Density-matrix bounds for the borylmethyl radical (H₂BCH₂) as the B–C bond stretches, (3e, 4o)

The model geometry is planar C2v, with these bond lengths in Å: B–C 1.54; C–H1, C–H2 1.09; B–H3, B–H4 1.20. Angles: H1–C–B 123°, H3–B–C 120°. From there B–C is set to r = 1.3, 1.54, 1.8, 2.2, 2.6, 3.1 and 3.9 Å, the pieces moving rigidly. At each point H is the Coulomb Hamiltonian of 3 electrons in the 4 natural orbitals of a ²B₁ CASSCF/cc-pVDZ solution, with 6 inner orbitals (4 a₁, 2 b₂) kept full. This finite model is defined by its integrals in double precision, and its lower bounds say nothing about the continuum.

Orbitals at 1.54 Å (C2v labels; main atomic weights):
1 (a₁): σ(B–C); C 2p 40%, B 2p 31%
2 (b₁): π(B–C); C 2p 79%, B 2p 20%
3 (a₁): σ*(B–C); B 2p 32%, B 2s 24%, C 2p 20%
4 (b₁): π*(B–C); B 2p 60%, C 2p 19%, non-valence 21%

E(r) is H's lowest doublet eigenvalue, in millihartree (mEh) from −64.826 hartree. The correlation energy will mean its depth below Φ, the high-spin determinant of these orbitals with most weight in that state. How do the lower bounds hold up along this path, and what do they prove about its shape?

Energy bounds are rounded outwards (lower ones down, upper ones up). The gaps and percentages that follow come from the printed numbers, and are rounded up where marked ≤.

⟨H⟩ is linear in the one- and two-electron density matrices (the moments), so its minimum under conditions that every state obeys is a lower bound, here certified in interval arithmetic. The minimizing moments are called the optimum. With annihilators a, occupations n = a†a and their total N, ⟨B†B⟩ ≥ 0 for any linear combination B of monomials aa (D), a†a† (Q) or a†a (G). For aaa (T1) or a†aa (T2), the three-electron terms cancel in ⟨B†B + BB†⟩ ≥ 0. With S_z = S = 1/2, the sum rules are ⟨X(N↑ − 2)⟩ = ⟨X(N↓ − 1)⟩ = ⟨XS₊⟩ = 0 for X = 1 or a†a.

Full CI gives the trial state Ψ (²B₁), which is numerically exact, so the gaps below are the lower bounds' own slack.
r | natural occupations | weight of Φ | correlation energy | E ≤
1.3 Å | 1.99 1.00 0.01 0.00 | 0.99 | 15.3 | 32.298
1.54 Å | 1.98 0.99 0.02 0.01 | 0.99 | 20.9 | −20.770
1.8 Å | 1.97 0.99 0.03 0.01 | 0.98 | 27.7 | −0.977
2.2 Å | 1.92 0.99 0.08 0.01 | 0.95 | 39.8 | 60.678
2.6 Å | 1.80 0.99 0.20 0.01 | 0.88 | 58.5 | 111.383
3.1 Å | 1.52 1.00 0.48 0.00 | 0.70 | 99.5 | 144.316
3.9 Å | 1.18 1.00 0.82 0.00 | 0.47 | 172 | 156.454
At 3.9 Å, Φ is a poor reference. It may lie well above the Hartree–Fock determinant, which would make the relative gaps there look smaller.

Lower bounds, with each gap as a share of the correlation energy:
r | DQ | DQG | DQG+T1 | DQG+T1+T2
1.3 Å | 17.58 (96%) | 32.235 (0.41%) | 32.297 (≤ 0.0066%) | 32.297 (≤ 0.0066%)
1.54 Å | −42.2 (103%) | −20.919 (0.71%) | −20.771 (≤ 0.0048%) | −20.771 (≤ 0.0048%)
1.8 Å | −29.2 (102%) | −1.283 (1.1%) | −0.978 (≤ 0.0037%) | −0.978 (≤ 0.0037%)
2.2 Å | 26.6 (86%) | 60.222 (1.1%) | 60.677 (≤ 0.0026%) | 60.677 (≤ 0.0026%)
2.6 Å | 84.5 (46%) | 111.186 (0.34%) | 111.382 (≤ 0.0018%) | 111.382 (≤ 0.0018%)
3.1 Å | 134.40 (10%) | 144.303 (0.013%) | 144.315 (≤ 0.0011%) | 144.315 (≤ 0.0011%)
3.9 Å | 148.78 (4.5%) | 156.452 (≤ 0.0012%) | 156.453 (≤ 0.00059%) | 156.453 (≤ 0.00059%)
mean seconds | 0.01 | 0.03 | 0.04 | 0.08

Next is the DQG optimum, uncertified. An eigenvalue is the least value of a condition's mean square over B with coefficients of norm 1 (– if above −10⁻⁵). Points where its gap is at most 0.002 mEh are left out.
r | DQG gap | largest difference from Ψ's occupations | T1 eigenvalue | T2 eigenvalue | gap closed by T1
1.3 Å | 0.063 | 0.0001 | −0.00005 | −0.00009 | 98%
1.54 Å | 0.149 | 0.0003 | −0.00014 | −0.00017 | 99.3%
1.8 Å | 0.306 | 0.0009 | −0.00040 | −0.00052 | 99.7%
2.2 Å | 0.456 | 0.0014 | −0.0011 | −0.0014 | 99.8%
2.6 Å | 0.197 | 0.0013 | −0.0013 | −0.0015 | 99.5%
3.1 Å | 0.013 | 0.0003 | −0.00022 | −0.00024 | 92%

At 1.54 Å, Ψ has the leading weights |2100⟩ 0.988, |1011⟩ 0.0060, |0120⟩ 0.0049 (digits are occupations of that point's natural orbitals, in order). The DQG optimum violates T1, for example on orbitals 1 [σ(B–C)], 2 [π(B–C)], 3 [σ*(B–C)] and 4 [π*(B–C)]. Take B₁ = a₄↑a₃↓a₃↑, B₂ = a₃↑a₂↑a₁↓ and B₃ = a₃↓a₂↑a₁↑ (braces are anticommutators).
rounded mean of | Ψ | DQG
{B₁†, B₁} = n₃↑n₃↓n₄↑ + (1−n₃↑)(1−n₃↓)(1−n₄↑) = 1 − n₃↑ − n₃↓ − n₄↑ + n₃↑n₃↓ + n₃↑n₄↑ + n₃↓n₄↑ | 0.98831 | 0.98818
{B₂†, B₂} = n₁↓n₂↑n₃↑ + (1−n₁↓)(1−n₂↑)(1−n₃↑) | 0.00389 | 0.00395
{B₃†, B₃} = n₁↑n₂↑n₃↓ + (1−n₁↑)(1−n₂↑)(1−n₃↓) | 0.00190 | 0.00195
{B₁†, B₂} = [n₃↑ + (1−n₃↑)]a†₃↓a†₄↑a₂↑a₁↓ = a†₃↓a†₄↑a₂↑a₁↓ | −0.06138 | −0.06226
{B₁†, B₃} = −[n₃↓ + (1−n₃↓)]a†₃↑a†₄↑a₂↑a₁↑ = −a†₃↑a†₄↑a₂↑a₁↑ | 0.04236 | 0.04339
{B₂†, B₃} = [n₂↑ + (1−n₂↑)]a†₁↓a†₃↑a₃↓a₁↑ = a†₁↓a†₃↑a₃↓a₁↑ | −0.00255 | −0.00259
For B = B₁ + 10B₂ − 9B₃, the last column gives ⟨B†B + BB†⟩ = 0.98818 + 100×0.00395 + 81×0.00195 − 20×0.06226 − 18×0.04339 + 180×0.00259 = −0.01889, against 0.00013 in Ψ. Alone, this 3×3 block gives E ≥ −20.846, closing 49% of the gap.

At 2.2 Å, where the DQG gap is largest in mEh, Ψ has the leading weights |2100⟩ 0.951, |0120⟩ 0.029, |1011⟩ 0.0096. The DQG optimum violates T1, for example on orbitals 1 [σ(B–C)], 2 [C 2pπ], 3 [σ*(B–C)] and 4 [B 2pπ]. Take B₁ = a₄↑a₃↓a₃↑, B₂ = a₃↑a₂↑a₁↓ and B₃ = a₃↓a₂↑a₁↑.
rounded mean of | Ψ | DQG
{B₁†, B₁} = n₃↑n₃↓n₄↑ + (1−n₃↑)(1−n₃↓)(1−n₄↑) = 1 − n₃↑ − n₃↓ − n₄↑ + n₃↑n₃↓ + n₃↑n₄↑ + n₃↓n₄↑ | 0.9516 | 0.9515
{B₂†, B₂} = n₁↓n₂↑n₃↑ + (1−n₁↓)(1−n₂↑)(1−n₃↑) | 0.0076 | 0.0079
{B₃†, B₃} = n₁↑n₂↑n₃↓ + (1−n₁↑)(1−n₂↑)(1−n₃↓) | 0.0044 | 0.0045
{B₁†, B₂} = [n₃↑ + (1−n₃↑)]a†₃↓a†₄↑a₂↑a₁↓ = a†₃↓a†₄↑a₂↑a₁↓ | 0.0772 | 0.0817
{B₁†, B₃} = −[n₃↓ + (1−n₃↓)]a†₃↑a†₄↑a₂↑a₁↑ = −a†₃↑a†₄↑a₂↑a₁↑ | −0.0504 | −0.0560
{B₂†, B₃} = [n₂↑ + (1−n₂↑)]a†₁↓a†₃↑a₃↓a₁↑ = a†₁↓a†₃↑a₃↓a₁↑ | −0.0026 | −0.0029
For B = B₁ − 6B₂ + 6B₃, the last column gives ⟨B†B + BB†⟩ = 0.9515 + 36×0.0079 + 36×0.0045 − 12×0.0817 − 12×0.0560 + 72×0.0029 = −0.0457, against 0.0396 in Ψ. Alone, this 3×3 block gives E ≥ 60.523, closing 66% of the gap.

One point's lower bound and another's upper bound enclose E(3.9 Å) − E(1.54 Å), which the trial energies put at 177.224.
conditions | at least | at most | width over that
DQG | 156.452 − (−20.770) = 177.222 | 156.454 − (−20.919) = 177.373 | 0.085%
DQG+T1 | 156.453 − (−20.770) = 177.223 | 156.454 − (−20.771) = 177.225 | 0.0011%
DQG+T1+T2 | 156.453 − (−20.770) = 177.223 | 156.454 − (−20.771) = 177.225 | 0.0011%
DQG proves that 1.54 Å is the lowest of these points in this orbital space, whereas DQ cannot rule out 1.8 Å.